Quantum bond vibrations in a C₁₆H₁₂ skeleton with one six-membered ring and two seven-membered rings

In a Su–Schrieffer–Heeger model without Coulomb terms, 16 π electrons in all, each of spin ½, move on 16 carbon atoms, bonded along 1–2–3–4–5–6–7–1, 4–11–10–9–8–5, 9–16–15–14–13–12–10. The one-electron matrix h has −t on each of the 18 bonds, and each t is the coordinate of its own untruncated oscillator, with the potential (t − 1)²/κ and the quantum ω. In units of an unstrained bond's hopping, κ = 0.5 and ω = 0.2. Enclose the ground energy E, counted from the free oscillators' zero-point energy.

Bounds are rounded outwards (lower ones down, upper ones up), and both terms of a bond's energy are rounded so as to lower it. The tables' gaps come from the printed numbers.

At t = 1, det(x + h) = x(x − 2)(x³ + x² − 2x − 1)²(x⁴ + x³ − 4x² − x + 2)(x⁴ − x³ − 6x² + 3x + 8). The occupied Hückel levels are −2.401, −2.000, −1.586, −1.508, −1.247, −1.247, −0.680, 0, which give −21.338. A Lewis structure that doubles 1–2, 3–4, 5–8, 6–7, 9–16, 10–11, 12–13, 14–15, at t = 1.5, gives E ≤ −8·2.5 = −20.

At any geometry the electrons' energy is at least −tr|X|, with X = h − μ, and tr|X| ≤ tr(A + XA⁻¹X)/2 for every matrix A > 0. That is quadratic in the t's, so H lies above a set of softened harmonic oscillators. For μ = 0 and a diagonal A, each atom adds −A/2. A bond gains −ct², with c the mean of 1/A on its two atoms, and its ground energy is −c/(1 − κc) + (ω/2)(√(1 − κc) − 1).
A = 2, as in McClelland's bound, gives E ≥ −16·1 − 18(0.6667 + 0.0134) = −28.2418. Better, take A = 1.9 on the twelve atoms with two bonds and 2.3 on the four atoms with three bonds:
eight bonds of type 2–2: c = 10/19, 1 − κc = 14/19, energy −0.7143 − 0.0142
eight bonds of type 2–3: c = 210/437, 1 − κc = 332/437, energy −0.6326 − 0.0129
two bonds of type 3–3: c = 10/23, 1 − κc = 18/23, energy −0.5556 − 0.0116
So E ≥ −(12·1.9 + 4·2.3)/2 − 8·0.7285 − 8·0.6455 − 2·0.5672 = −28.1264.

From above, relaxing the bonds to t = 1 + κp, with p the bond order, moves the levels to −3.08, −2.59, −2.08, −1.98, −1.65, −1.58, −0.92, 0, at an elastic cost of 3.209. From the unrounded levels, that determinant gives E ≤ −24.543, and mixing in states with one phonon and one electron–hole pair gives E ≤ −24.647 (30 ms). The unrounded levels' HOMO–LUMO gap goes from 0.445 to 0.561. The tables give upper minus lower bound relative to the upper bound's gain over Hückel, here 3.309. The choice A = |X|, with μ at the Fermi level, makes the inequality exact at one geometry. At the relaxed one its diagonal is 1.63, 1.71, 1.60, 2.00, 2.00, 1.60, 1.71, 1.63, 2.00, 2.00, 1.63, 1.60, 1.71, 1.63, 1.71, 1.60. The first two rows are worked above, and each later bound is a separate certificate with a full matrix A.
A | E ≥ | gap
a number | −28.2418 | 109%
by number of bonds | −28.1264 | 105%
|X| with every t ≈ 1.30 | −25.215 | 17%
|X| at the relaxed geometry | −25.161 | 16%
optimized (7 ms) | −25.055 | 12%

At the relaxed geometry the comparison potential touches the true one and is convex, so for classical nuclei that geometry is the global minimum (to 10⁻⁶ in energy). The optimized A leaves frequencies of 0.59 to 0.88 times ω. Against the determinant it loses 0.512, 10% of that in the potential's minimum and 90% in zero-point energy, while the phonon admixture gains 0.104. Uncertified:
bonds | Hückel p | relaxed t | mean t in the lower bound
1–2, 1–7, 13–14, 14–15 | 0.62 | 1.31 | 1.30
2–3, 6–7, 12–13, 15–16 | 0.68 | 1.34 | 1.34
3–4, 5–6, 9–16, 10–12 | 0.53 | 1.26 | 1.26
4–5, 9–10 | 0.47 | 1.23 | 1.22
4–11, 5–8, 8–9, 10–11 | 0.60 | 1.30 | 1.30

one change | range of relaxed t | E ≥, relaxed A | E ≥, optimized A | E ≤ | gap
ω = 0.03 | as above | −24.637 | −24.631 | −24.561 | 2.2%
ω = 0.3 | as above | −25.469 | −25.276 | −24.689 | 18%
ω = 0.5 | as above | −26.086 | −25.685 | −24.762 | 27%
ω = 1 | as above | −27.627 | −26.593 | −24.902 | 47%
κ = 0.1 | 1.05 to 1.07 | −22.104 | −22.097 | −22.004 | 14%
κ = 0.2 | 1.09 to 1.14 | −22.866 | −22.845 | −22.668 | 13%
κ = 0.3 | 1.14 to 1.21 | −23.627 | −23.587 | −23.329 | 13%
κ = 1.2 | 1.44 to 2.02 | unstable | −30.134 | −29.261 | 11%
κ = 1.5 | 1.49 to 2.33 | unstable | −32.320 | −31.331 | 9.9%